Model of an ion on its first red and second blue sidebands with a Kerr term: lowest level of a sector

A doublet (σz = ±1, σ₊ = σ₋† = |↑⟩⟨↓|) couples to an untruncated oscillator a. In units of a's quantum,
H = a†a + σz + 0.1a†²a² + (aσ₊ + a†σ₋) + 0.25(a†²σ₊ + a²σ₋).
Enclose the lowest energy E among the states that H connects to |0,↓⟩ (no quanta).

Bounds are rounded outwards (lower ones down, upper ones up). Gaps, misses and percentage errors come from the printed numbers.

aσ₊ annihilates |0,↓⟩, and a†²σ₊ and a†σ₋ alternately generate |0,↓⟩, |2,↑⟩, |3,↓⟩, |5,↑⟩, |6,↓⟩, …. In this chain d(n) = ⟨n|H|n⟩ and β(n) = ⟨n−1|H|n⟩², counting sites from 0.
|3j,↓⟩: d(2j) = 3j − 1 + 0.1(3j)(3j−1) = 0.9j² + 2.7j − 1, β(2j) = 3j.
|3j+2,↑⟩: d(2j+1) = (3j+2) + 1 + 0.1(3j+2)(3j+1) = 0.9j² + 3.9j + 3.2, β(2j+1) = 0.0625(3j+2)(3j+1).
Thus d = −1, 3.2, 2.6, 8, 8, 14.6, 15.2, 23, … and β = 0, 0.125, 3, 1.25, 6, 3.5, 9, 6.875, ….

For any weight q > 0, a link can lower the energy by at most qψ(n)² + (β/q)ψ(n−1)², by a completed square. So H ≥ diag R, with R(n) = d(n) − q(n) − β(n+1)/q(n+1) and q(0) = 0. The weights q(2j) = 3j and q(2j+1) = 1.25(3j+2) give
R(2j) = 0.9j² + 2.7j − 1 − 3j − 0.05(3j+1) = 0.9j² − 0.45j − 1.05,
R(2j+1) = 0.9j² + 3.9j + 3.2 − 1.25(3j+2) − 1 = 0.9j² + 0.15j − 0.3.
So R = −1.05, −0.3, −0.6, 0.75, 1.65, … and E ≥ R(0) = −1.05.

Now keep sites 0 to 3 exact. For the tail, q(2j) = 3j and q(2j+1) = 3j+2 give
R(2j) = 0.9j² + 2.7j − 1 − 3j − 0.0625(3j+1) = 0.9j² − 0.4875j − 1.0625,
R(2j+1) = 0.9j² + 3.9j + 3.2 − (3j+2) − 1 = 0.9j² + 0.9j + 0.2.
Beyond site 3, R(n) ≥ R(4) = 1.5625 ≥ x = −1.0372, so there the pivots of H − x, eliminated inwards by p(n) = d(n) − x − β(n+1)/p(n+1), are at least q(n). From q(4) = 6, rounding down:
p(3): 9.0372 − 6/6 → 8.0372
p(2): 3.6372 − 1.25/8.0372 → 3.4816
p(1): 4.2372 − 3/3.4816 → 3.3755
p(0): 0.0372 − 0.125/3.3755 → 0.0001
All are positive, so E ≥ −1.0372. The state ψ = (200, −21, 10, −1) has Σψ² = 40542 and Σdψ² = −40000 + 1411.2 + 260 + 8 = −38320.8, and the links subtract 2(4200√0.125 + 210√3 + 10√1.25) ≥ 3719.6, so ⟨H⟩ ≤ (−38320.8 − 3719.6)/40542 ≤ −1.0369.

The coupling lowers the level by S = d(0) − E ≈ 0.0370. Each row is a separate certificate, whose pivots keep more digits than the worked ones.
last site kept | lower (pivots) | upper (chain cut there) | gap/S | time
1 | −1.0386 | −1.0295 | 0.25 | 4 ms
2 | −1.03730 | −1.03663 | 0.018 | 3 ms
3 | −1.037034 | −1.036987 | 0.0013 | 4 ms
4 | −1.0370183 | −1.0370166 | 4.6e-5 | 3 ms
5 | −1.037017519 | −1.037017461 | 1.6e-6 | 5 ms

The bound −1.05 misses by 35% of S, of which 72% is ⟨R⟩ − R(0) and 28% the dropped squares. Uncertified, ⟨a†a⟩ ≈ 0.0299 and ⟨σz⟩ ≈ −0.978.

Second-order perturbation theory about site 0 gives −1 − 0.125/4.2 ≈ −1.02976, which is too high by 20% of S. Fourth order adds (0.125/4.2²)(0.125/4.2 − 3/3.6) ≈ −0.00569, and the sum, −1.03545, is too high by 4.2% of S.

With the couplings scaled by λ, new round weights, and the miss and S taken from each row's upper bound:
λ | bound from the least R | E | its miss/S
0.25 | −1.00313 | [−1.00189, −1.00188] | 66%
0.5 | −1.01250 | [−1.00782, −1.00781] | 60%
1.5 | −1.1875 | [−1.1220, −1.1219] | 54%
2 | −2.050 | [−1.473, −1.472] | 122%
3 | −4.93 | [−3.61, −3.60] | 51%